Moment hierarchy for the spin-1/2 XYZ model on an eight-coordinated tetragonal net, J = (1, 0.5), η = 0.8, Δ = 0.2

Spins 1/2 with Pauli matrices X, Y, Z sit on an infinite eight-coordinated tetragonal net. Its 3D cell has two sites (A1, A2), and A2(1,1,0) is A2 shifted by (1,1,0) cells. Each cell's eight bonds form two symmetry classes:
class 1, J₁ = 1: A1–A2, A1–A2(1,1,0), A1–A2(1,0,−1), A1–A2(0,1,−1) (making separate nets)
class 2, J₂ = 0.5: A1–A1(1,0,0), A1–A1(0,1,0), A2–A2(1,0,0), A2–A2(0,1,0) (making sheets)
H = Σ J (XᵢXⱼ + η YᵢYⱼ + Δ ZᵢZⱼ) counts each bond once, with η = 0.8 and Δ = 0.2. Bound the ground-state energy per site, e.

Bounds and proved ranges are rounded outwards (lower ends down, upper ends up). Gaps and percentages come from the printed numbers.

Let x₁, x₂ be the means of ⟨XX⟩ over each class, y₁, y₂ those of ⟨YY⟩ over each class and z₁, z₂ those of ⟨ZZ⟩ over each class. Then e = 2x₁ + x₂ + 1.6 y₁ + 0.8 y₂ + 0.4 z₁ + 0.2 z₂. Squares give a first bound. Products are symmetrized, so that anticommuting strings cancel, and a string outside H is bounded by ±1.
Call A1 site 0 and A2, A2(1,1,0), A2(1,0,−1), A2(0,1,−1), A1(1,0,0), A1(−1,0,0), A1(0,1,0), A1(0,−1,0) sites 1 to 8, with T₁ = X₀X₁+X₀X₂+X₀X₃+X₀X₄, T₂ = X₀X₅+X₀X₆+X₀X₇+X₀X₈, T₃ = Y₀Y₁+Y₀Y₂+Y₀Y₃+Y₀Y₄, T₄ = Y₀Y₅+Y₀Y₆+Y₀Y₇+Y₀Y₈, T₅ = Z₀Z₁+Z₀Z₂+Z₀Z₃+Z₀Z₄ and T₆ = Z₀Z₅+Z₀Z₆+Z₀Z₇+Z₀Z₈. For V = 8 + T₁ + 0.5 T₂ + 0.8 T₃ + 0.4 T₄ + 0.3 T₅ + 0.1 T₆,
  0 ≤ V² = 64 + 16T₁ + 8T₂ + 12.8 T₃ + 6.4 T₄ + 4.8 T₅ + 1.6 T₆ + T₁² + T₁T₂ + 1.6 T₁T₃ + 0.8 T₁T₄ + 0.6 T₁T₅ + 0.2 T₁T₆ + 0.25 T₂² + 0.8 T₂T₃ + 0.4 T₂T₄ + 0.3 T₂T₅ + 0.1 T₂T₆ + 0.64 T₃² + 0.64 T₃T₄ + 0.48 T₃T₅ + 0.16 T₃T₆ + 0.16 T₄² + 0.24 T₄T₅ + 0.08 T₄T₆ + 0.09 T₅² + 0.06 T₅T₆ + 0.01 T₆².
On average T₁ = 4x₁, T₂ = 4x₂, T₃ = 4y₁, T₄ = 4y₂, T₅ = 4z₁, T₆ = 4z₂, T₁² ≤ 16, T₁T₂ ≤ 16, T₁T₃ = −4z₁, T₁T₄ = 0, T₁T₅ = −4y₁, T₁T₆ = 0, T₂² ≤ 16, T₂T₃ = 0, T₂T₄ = −4z₂, T₂T₅ = 0, T₂T₆ = −4y₂, T₃² ≤ 16, T₃T₄ ≤ 16, T₃T₅ = −4x₁, T₃T₆ = 0, T₄² ≤ 16, T₄T₅ = 0, T₄T₆ = −4x₂, T₅² ≤ 16, T₅T₆ ≤ 16 and T₆² ≤ 16, so 62.08 x₁ + 31.68 x₂ + 48.8 y₁ + 25.2 y₂ + 12.8 z₁ + 4.8 z₂ ≥ −125.6.
Multiplying by 0.03157 gives e ≥ −3.9652 + R, with the remainder R = 0.04014 x₁ − 0.00014 x₂ + 0.05939 y₁ + 0.00444 y₂ − 0.0041 z₁ + 0.04847 z₂ (rounded away from zero). Since x₁ ≥ −1, x₂ ≤ 1, y₁ ≥ −1, y₂ ≥ −1, z₁ ≤ 1 and z₂ ≥ −1, R ≥ −0.15668. So e ≥ −4.1219.

Any state bounds e from above. These repeat a unit along the given cell vectors, perhaps with commuting or disjoint gates on top, so that interval arithmetic can evaluate them on the infinite lattice.
optimized unit | repeated by | e ≤
four unentangled spins | (1,1,0) (1,0,−1) (1,−1,0) | −3 + 10⁻⁶
four spins with 16 commuting gates exp(−iθSᶻSᶻ), one a bond, in local axes | (1,1,0) (1,0,−1) (1,−1,0) | −3.1199
two 12-site clusters | (2,1,−1) (2,−1,1) (1,2,1) | −3.0583
one 12-site cluster joined by three 4-site gates | (2,−1,−1) (1,0,1) (0,2,0) | −3.0912

The matrix ⟨P†Q⟩ over any list of operators is positive semidefinite in every state. A ground state averaged over symmetries keeps its energy, so entries can be equated under translations and 16 point operations, and many vanish or coincide by spin symmetries and time reversal. Optimizing over the remaining entries, or moments, is a semidefinite program, whose dual certificate is verified in interval arithmetic. The list is centred on A1, with 1 included, and reach is the sum of an operator's sites' distances from the centre, in bonds. For example, with A1, A2, A1(1,0,0), A2(1,1,0) as sites 0 to 3, the matrix's real part includes
P \ Q | X₀ | X₁ | X₂ | iZ₀Y₂ | iZ₀Y₃
X₀ | 1 | x₁ | x₂ | y₂ | y₁
X₁ | x₁ | 1 | ⟨X₁X₂⟩ | 0 | 0
X₂ | x₂ | ⟨X₁X₂⟩ | 1 | −z₂ | 0
iZ₀Y₂ | y₂ | 0 | −z₂ | 1 | ⟨Y₂Y₃⟩
iZ₀Y₃ | y₁ | 0 | 0 | ⟨Y₂Y₃⟩ | 1

rung | operators added (how many) | moments | e ≥ | relative gap to −3.1199 | seconds
1 | X, Y, Z to reach 1 (27); H's own bond strings to reach 1 (24) | 21 | −3.2839 | 5.3% | <0.1
2 | X, Y, Z to reach 4 (627); H's own bond strings to reach 3 (192) | 1335 | −3.2839 | 5.3% | 4
3 | other Pauli strings on bonds to reach 1 (48) | 1335 | −3.1424 | 0.72% | 4
4 | other Pauli strings on bonds to reach 3 (384) | 2409 | −3.1398 | 0.64% | 18

Starting from rung 3's −3.1424, each group of operators is either dropped or extended by one shell:
operators | e ≥ if dropped | next reach (how many) | moments | e ≥ if extended
X, Y, Z | −3.2839 | not run | – | –
H's own bond strings | −3.1424 | not run | – | –
other Pauli strings on bonds | −3.2839 | 3 (384) | 2409 | −3.1398

Rung 4 raises the −4.1219 worked out above to −3.1398, with a separate certificate that isn't printed. So −3.1398 ≤ e ≤ −3.1199, which is 0.1199 to 0.1398 below the unentangled state's −3. Diagonalizing 16 sites with periods (2,−1,1) (1,2,0) (1,−1,−1) gives an uncertified −1.7573, which the upper bound rules out for the infinite lattice. Minimizing and maximizing a mean under rung 3 and e ≤ −3.1199 bounds it too.
symmetry-averaged mean | rung 4, uncertified | best trial state | proved range
x₁ | −0.947 | −0.964 | −0.982 to −0.860
x₂ | −0.936 | −0.957 | −0.978 to −0.840
y₁ | −0.126 | −0.096 | not run
y₂ | −0.070 | −0.043 | not run
z₁ | −0.107 | −0.096 | not run
z₂ | −0.050 | −0.043 | −0.100 to −0.001
XX on A1–A2(1,0,0) (2 steps) | 0.934 | not run | 0.837 to 0.977
XX on A1–A1(1,1,0) (2 steps) | 0.933 | not run | 0.837 to 0.977
XX on A1–A1(0,0,1) (3 steps) | −0.933 | not run | −0.978 to −0.830
XX on A1–A2(2,0,0) (3 steps) | −0.932 | not run | not run
XX on A1–A2(2,−1,0) (4 steps) | 0.932 | not run | not run

At other values of Δ, rung 3 and a state with commuting gates, its repeating unit and angles chosen afresh for each row, give these bounds, beside some of the rung's uncertified means:
Δ | e ≥ | e ≤ | relative gap | z₁ | z₂ | XX on A1–A2(1,0,0)
−0.4 | −3.0269 | −3.0195 | 0.25% | −0.05 | −0.02 | 0.98
−0.2 | −3.0558 | −3.0438 | 0.39% | −0.07 | −0.03 | 0.97
0 | −3.0941 | −3.0773 | 0.55% | −0.09 | −0.04 | 0.95
0.4 | −3.2012 | −3.1710 | 0.95% | −0.13 | −0.06 | 0.90
0.6 | −3.2720 | −3.2302 | 1.3% | −0.16 | −0.08 | 0.87
1 | −3.5244 | −3.3706 | 4.6% | −0.53 | −0.47 | 0.47